A conformal image of the disc, of degree 6

The region is the image of |z| < 1 under f = z + 3z²/8 + z³/4 + 3z⁴/16 + 3z⁵/20 + z⁶/12. Bound the lowest eigenvalue λ of the continuum −∇² with a hard wall.

Bounds are rounded outwards (lower ones down, upper ones up). Gaps and percentages come from the printed bounds.

Here f′ = 1 + 3z/4 + 3z²/4 + 3z³/4 + 3z⁴/4 + z⁵/2. As (1 − z)f′ = 1 − z/4 − z⁵/4 − z⁶/2 has a positive real part, f is close-to-convex and so one-to-one (Kaplan). Pulled back to the disc, with z = r exp(iθ), the problem is −∇²ψ = λ|f′|²ψ. The area is π(1 + 9/32 + 3/16 + 9/64 + 9/80 + 1/24) ≤ 1.76355π, so with j = 2.4048255…, Faber–Krahn gives λ ≥ j²/1.76355 ≥ 3.279. The trial state 1 − r² gives λ ≤ 1/(1/6 + 3/128 + 3/320 + 3/640 + 3/1120 + 1/1344) ≤ 4.818. The torsion function solves −∇²w₁ = |f′|² term by term:

source | term of w₁ | ∫source×w₁/π
1 | (1 − r²)/4 | 233/1344
9r²/16 | 9(1 − r⁴)/256 | 0.034162
9r⁴/16 | (1 − r⁶)/64 | 0.017638
9r⁶/16 | 9(1 − r⁸)/1024 | 0.010825
9r⁸/16 | 9(1 − r¹⁰)/1600 | 0.007339
r¹⁰/4 | (1 − r¹²)/576 | 0.002361
3r/2 × cos θ | 3(r − r³)/16 × cos θ | 153/3584
9r³/8 × cos θ | 3(r − r⁵)/64 × cos θ | 15/896
9r⁵/8 × cos θ | 3(r − r⁷)/128 × cos θ | 0.010360
9r⁷/8 × cos θ | 9(r − r⁹)/640 × cos θ | 0.007066
3r⁹/4 × cos θ | (r − r¹¹)/160 × cos θ | 0.003424
3r²/2 × cos 2θ | (r² − r⁴)/8 × cos 2θ | 53/3584
9r⁴/8 × cos 2θ | 9(r² − r⁶)/256 × cos 2θ | 0.006843
9r⁶/8 × cos 2θ | 3(r² − r⁸)/160 × cos 2θ | 0.004655
3r⁸/4 × cos 2θ | (r² − r¹⁰)/128 × cos 2θ | 0.002251
3r³/2 × cos 3θ | 3(r³ − r⁵)/32 × cos 3θ | 0.006110
9r⁵/8 × cos 3θ | 9(r³ − r⁷)/320 × cos 3θ | 0.003101
3r⁷/4 × cos 3θ | (r³ − r⁹)/96 × cos 3θ | 0.001494
3r⁴/2 × cos 4θ | 3(r⁴ − r⁶)/40 × cos 4θ | 0.002545
3r⁶/4 × cos 4θ | (r⁴ − r⁸)/64 × cos 4θ | 0.000914
r⁵ × cos 5θ | (r⁵ − r⁷)/24 × cos 5θ | 1/2016

The last column adds up to m₁ ≤ 0.36917. The disc with the same torsional rigidity πm₁ has a lower level (Kohler-Jobin), so λ ≥ j²/√(8m₁) ≥ 3.3651. Iterate −∇²wₙ₊₁ = |f′|²wₙ exactly, with mₙ = ∫|f′|²wₙ/π and m₀ = area/π. Then wₙ has the energy m₂ₙ₋₁/m₂ₙ, an upper bound, and the variance m₂ₙ₋₂/m₂ₙ − (m₂ₙ₋₁/m₂ₙ)². From below, Payne–Rayner's (∫ψ)² ≥ (4π/λ)∫ψ² gives λ²ⁿ⁺¹ ≥ 4/m₂ₙ, and Temple can use λ₂ ≥ 6.55, twice Faber–Krahn's bound (Krahn–Szegő).

n | m₂ₙ₋₁ | m₂ₙ | variance | Payne–Rayner | Temple | upper | Temple's gap/upper | time so far
1 | 0.3691661 | 0.1040096 | 4.358 | 3.3754 | 2.097 | 3.550 | 41% | 4 ms
2 | 0.03028348 | 0.008866303 | 0.065 | 3.3951 | 3.394 | 3.4156 | 0.63% | 30 ms
3 | 0.002598582 | 0.0007617667 | 0.00246 | 3.3998 | 3.41047 | 3.41126 | 0.023% | 80 ms

The best mixtures of the first two, three and four iterates put λ in [3.401, 3.412], [3.411029, 3.411072] and [3.411064, 3.411065]. Against the last upper bound, Faber–Krahn is 3.9% too low, and Kohler-Jobin 1.3%.